The ground-state spin of spins 1 on a triangle of triangles

All 9 sites have spin s = 1. H = Σ J Sᵢ·Sⱼ over 12 bonds:
J = 1 on 1–2, 1–3, 1–9, 2–3, 3–4, 4–5, 4–6, 5–6, 6–7, 7–8, 7–9, 8–9
Without diagonalizing, which total spin from 0 to 9 has the least energy E(S)? M is the total Sᶻ.

Bounds are rounded outwards (lower ones down, upper ones up). Differences and the percentage come from the printed bounds.

Lieb–Mattis fails on the loop 1–2–3–1, with its 3 antiferromagnetic bonds. A best collinear state turns 3, 6, 9 down and frustrates 1–2, 4–5, 7–8, for an energy −12 + 2×3 = −6 and |M| = 3. Others tie with it at |M| = 1. A matrix-product state certifies E(0) ≤ −11.276. Any sector with a lower bound above that is out.

Split H − 3M into solvable pieces, whose minima add up to a lower bound. S(A) sums the spins on the sites A, and a ⊗ b → c gives the sizes of two spins and of their sum. M′ is a piece's own M:
  S₁·S₉ − M′ is least at 1 ⊗ 1 → 0: −2 − 1×0 = −2; likewise S₃·S₄ and S₆·S₇
  0.5 S(1,2,3)² − 2M′ is least at spin 1: 0.5×2 − 2×1 = −1; likewise S(4,5,6)² and S(7,8,9)²
The pieces' fields total 2 + 1 = 3 on 1, 3, 4, 6, 7, 9; 2 on 2, 5, 8. The field missing on single spins costs at most 3×1×1 = 3. Subtract the squares' s(s+1) terms, 9. The sum is −3×2 − 3×1 − 3 − 9 = −21, so at M = S, E(S) ≥ −21 + 3S. That reaches −11.276 at S ≈ 3.24, and excludes S ≥ 4.

A moment bound minimizes ⟨H⟩ requiring only ⟨O†O⟩ ≥ 0 for spin polynomials O of a given degree (at degree 3, scalars and vectors on connected sites), and that S² acts as S(S+1) in the moments used. Optimality adds two facts about a sector's lowest state: ⟨[H, Sᵢ·Sⱼ×Sₖ]⟩ = 0, and ⟨[O, [H, O]]⟩ ≥ 0 for O = Σ c Sᵢ·Sⱼ. Certified bounds on E(S) (costs are for S = 0), with a dash where one wasn't run:
S | multiplets | degree 1 (8 moments, <0.1 s) ≥ | degree 2 (132, <0.1 s) ≥ | + optimality (132, 0.1 s) ≥ | + degree 3 (424, 0.3 s) ≥ | trial ≤
0 | 232 | −15.001 | −11.658 | −11.603 | −11.378 | −11.276
1 | 603 | −14.667 | −11.327 | −11.285 | −11.096 | −10.874
2 | 750 | −14.001 | −10.595 | – | – | –
3 | 672 | −13.001 | −9.433 | – | – | –
The spins not listed are already excluded.

Degree 1 removes none; degree 2 removes S = 2 and 3; optimality removes none; degree 3 removes S = 1. E(0) is enclosed to 0.102 (0.90% of 11.276). So the ground state has S = 0, and not the collinear 1 or 3. The lowest level of another spin lies between −11.096 + 11.276 = 0.18 and −10.874 + 11.378 = 0.504 higher. In H − hM, no higher spin crosses before h = 0.18.

Uncertified, symmetrized ⟨Sᵢ·Sⱼ⟩ at S = 0 in the last relaxation (trial state in brackets), for one bond of each symmetry class: −1.06 (−1.07) on 1–2, −0.25 (−0.22) on 1–3, −1.42 (−1.40) on 1–9.